Choosing moments to bound the energy of an open chain of 11 sites in the Hubbard model

The 11 sites have one orbital each, and the 10 bonds are 1–2–…–11. The Hamiltonian is H = −t Σ hᵢⱼ + U Σ nᵢ↑nᵢ↓, where hᵢⱼ = Σσ (c†ᵢσ cⱼσ + h.c.) hops along a bond. Here t = 1 and U = 8, so energies are in units of t.

E₀ is the lowest energy of this finite lattice model with nine electrons. Which of nine families of constraints raise a lower bound on it most?

Bounds are rounded outwards (lower ones down, upper ones up), and in the table of candidates, shares between 1.5% and 2% are rounded down. Unless stated otherwise, gaps and percentages come from the printed numbers.

The one-electron levels are ±1.932, ±1.732, ±1.414, ±1, ±0.518 and 0, so nine free electrons leave an open shell, with one in the orbital at −0.518, at a total of −12.67. With the interaction, the best determinant found gives E₀ ≤ −4.372, and a Lanczos vector of spin 1/2 over 152,460 determinants gives E₀ ≤ −6.162. Their difference, 1.790, serves as the correlation energy.

A ground state chosen with total Sᶻ = ½ makes the matrix ⟨A†B⟩ positive semidefinite for A, B in any list of operators, and has ⟨A†(Σnᵢ − 9)⟩ = ⟨A†(Sᶻ − ½)⟩ = 0, so the least ⟨H⟩ under these conditions is a lower bound. The first list has 1, cᵢσ, nᵢ, nᵢ↑nᵢ↓, cᵢ↑cᵢ↓, the spins Sᵢ and their adjoints. Averaging over the symmetry (1↔11, 2↔10, 3↔9, 4↔8, 5↔7) leaves 393 unknown moments, and the bound is −12.674, which up to rounding is no better than dropping the interaction. No state has the optimal moments found. They make site 2 empty, single and double with probabilities p₀ = 0.042, p₁ = 0.958 and p₂ = 0.000, for which Cauchy–Schwarz limits √(⟨h₁₂⟩² + ⟨h₂₃⟩²) to √(8p₁)(√p₀ + √p₂) = 0.57, yet they have √(1.507² + 1.167²) = 1.91.

At site 2 the equations of motion are
  [c₂↑, H] = −c₁↑ − c₃↑ + 8n₂↓c₂↑,
  [n₂↓c₂↑, H] = 8n₂↓c₂↑ − (n₂↓c₁↑ − S⁻₂c₁↓ + c†₁↓c₂↑c₂↓) − (n₂↓c₃↑ − S⁻₂c₃↓ + c†₃↓c₂↑c₂↓).
They suggest some of these nine candidates, each taken together with adjoints, spin-rotated images and i ↔ j:
- Hubbard operators: nᵢ↓cᵢ↑ on the 11 sites
- bond hops: c†ᵢσ cⱼσ′ on the 10 bonds
- spin-dressed electrons: Sᶻᵢcⱼ↑ + S⁻ᵢcⱼ↓ on the 10 bonds
- pair-dressed holes: c†ⱼ↓cᵢ↑cᵢ↓ on the 10 bonds
- spin-3/2 operators: S⁺ᵢcⱼ↓ on the 10 bonds
- spin twists: Sᵢ×Sⱼ on the 10 bonds
- distant spin dressings: Sᶻᵢcₖ↑ + S⁻ᵢcₖ↓ on the 9 pairs i, k two bonds apart
- two-site density matrices: ρ ⪰ 0 on the 10 bonds
- three-site density matrices: ρ ⪰ 0 on the 9 connected triples

Each round tries every candidate left. The table gives the share of the remaining gap that it closes, and the best is kept. A row ends when its family is kept, and too large means over 3500 moments. Nothing tried in round 6 reaches 2%, so we stop there. Figures for sets whose bounds aren't printed use unrounded values.

candidate | round 1 | round 2 | round 3 | round 4 | round 5 | round 6
Hubbard operators | 70% | 36%
bond hops | 70% | 20% | 0.2% | 0% | 1% | too large
spin-dressed electrons | 0% | 36% | 30%
pair-dressed holes | 50% | 14% | 12% | 4% | 8%
spin-3/2 operators | 0% | 26% | 1.5% | 1% | too large | too large
spin twists | 0% | 15% | 0% | 0% | 0.3% | too large
distant spin dressings | 0% | 2% | 12% | 9%
two-site density matrices | 62% | 0% | 0% | 0% | 0% | 0%
three-site density matrices | 88%

round | added | moments | largest block | seconds for the kept set | E₀ ≥ | gap/correlation energy
1 | three-site density matrices | 1207 | 17 | 1.9 | −6.936 | 43%
2 | Hubbard operators | 1319 | 17 | 2.0 | −6.658 | 28%
3 | spin-dressed electrons | 1759 | 22 | 3.4 | −6.509 | 19%
4 | distant spin dressings | 2499 | 31 | 8.1 | −6.478 | 18%
5 | pair-dressed holes | 3483 | 41 | 18 | −6.454 | 16%

The spin-dressed electrons work together with the three-site density matrices: they raise the bound by under 0.001 in round 1, but by 0.277 in round 2. Once the three-site density matrices are in, the gain from Hubbard operators falls from 4.587 to 0.278. Leaving one family out of the final set multiplies its gap by 1.86 (three-site density matrices), 1.43 (Hubbard operators), 1.33 (spin-dressed electrons), 1.14 (distant spin dressings) and 1.08 (pair-dressed holes).

Here are some uncertified moments of the optima found, beside the symmetry-averaged trial state's.

moment | round 1 | round 2 | round 5 | trial state
⟨n₁⟩ | 0.904 | 0.913 | 0.904 | 0.902
⟨n₂⟩ | 0.846 | 0.844 | 0.838 | 0.839
⟨n₃⟩ | 0.796 | 0.790 | 0.780 | 0.758
⟨n₄⟩ | 0.784 | 0.780 | 0.785 | 0.782
⟨n₅⟩ | 0.779 | 0.779 | 0.792 | 0.806
⟨n₁↑n₁↓⟩ | 0.015 | 0.015 | 0.015 | 0.016
⟨n₂↑n₂↓⟩ | 0.034 | 0.032 | 0.030 | 0.031
⟨n₃↑n₃↓⟩ | 0.032 | 0.029 | 0.025 | 0.023
⟨n₄↑n₄↓⟩ | 0.033 | 0.027 | 0.026 | 0.026
⟨n₅↑n₅↓⟩ | 0.028 | 0.025 | 0.024 | 0.026
⟨h₁₂⟩ | 0.811 | 0.804 | 0.822 | 0.867
⟨h₂₃⟩ | 0.930 | 0.887 | 0.836 | 0.793
⟨h₃₄⟩ | 1.000 | 0.947 | 0.902 | 0.866
⟨h₄₅⟩ | 0.996 | 0.913 | 0.874 | 0.853
⟨h₅₆⟩ | 0.989 | 0.904 | 0.852 | 0.779
⟨S₁·S₂⟩ | −0.375 | −0.387 | −0.396 | −0.440
⟨S₂·S₃⟩ | −0.307 | −0.286 | −0.245 | −0.204
⟨S₃·S₄⟩ | −0.296 | −0.271 | −0.247 | −0.223
⟨S₄·S₅⟩ | −0.299 | −0.243 | −0.241 | −0.264

The mean occupations per one-electron orbital, each rounded on its own, are:

level | round 1 | round 2 | round 5 | trial state
−1.932 | 1.967 | 1.752 | 1.678 | 1.650
−1.732 | 1.874 | 1.711 | 1.648 | 1.627
−1.414 | 1.890 | 1.617 | 1.568 | 1.563
−1.000 | 1.303 | 1.400 | 1.423 | 1.477
−0.518 | 0.457 | 0.985 | 0.964 | 0.901
0.000 | 0.270 | 0.473 | 0.470 | 0.346
0.518 | 0.231 | 0.153 | 0.274 | 0.317
1.000 | 0.148 | 0.085 | 0.211 | 0.303
1.414 | 0.190 | 0.126 | 0.225 | 0.285
1.732 | 0.124 | 0.278 | 0.271 | 0.264
1.932 | 0.547 | 0.420 | 0.269 | 0.267

With the multipliers checked in interval arithmetic, the families kept give −6.454 ≤ E₀ ≤ −6.162. For other values of U, here is the bracket with the first list and Hubbard operators, and the share of it that one more family closes.

U | −8 | −2 | 1 | 2 | 4 | 16
E₀ ≤ | −36.794 | −17.091 | −11.021 | −9.709 | −7.906 | −4.986
E₀ ≥ | −38.413 | −17.654 | −11.207 | −10.253 | −9.115 | −7.367
bond hops | 10% | 20% | 16% | 24% | 23% | 9%
spin-dressed electrons | 18% | 26% | 56% | 58% | 60% | 62%
pair-dressed holes | 27% | 20% | 16% | 12% | 10% | 3%
spin-3/2 operators | 1% | 1% | 4% | 2% | 1% | 0.4%
spin twists | 0% | 0% | 0% | 0% | 0% | 0%
distant spin dressings | 10% | 16% | 37% | 32% | 29% | 25%
two-site density matrices | 37% | 15% | 13% | 17% | 30% | 69%
three-site density matrices | 73% | 44% | 45% | 53% | 62% | 84%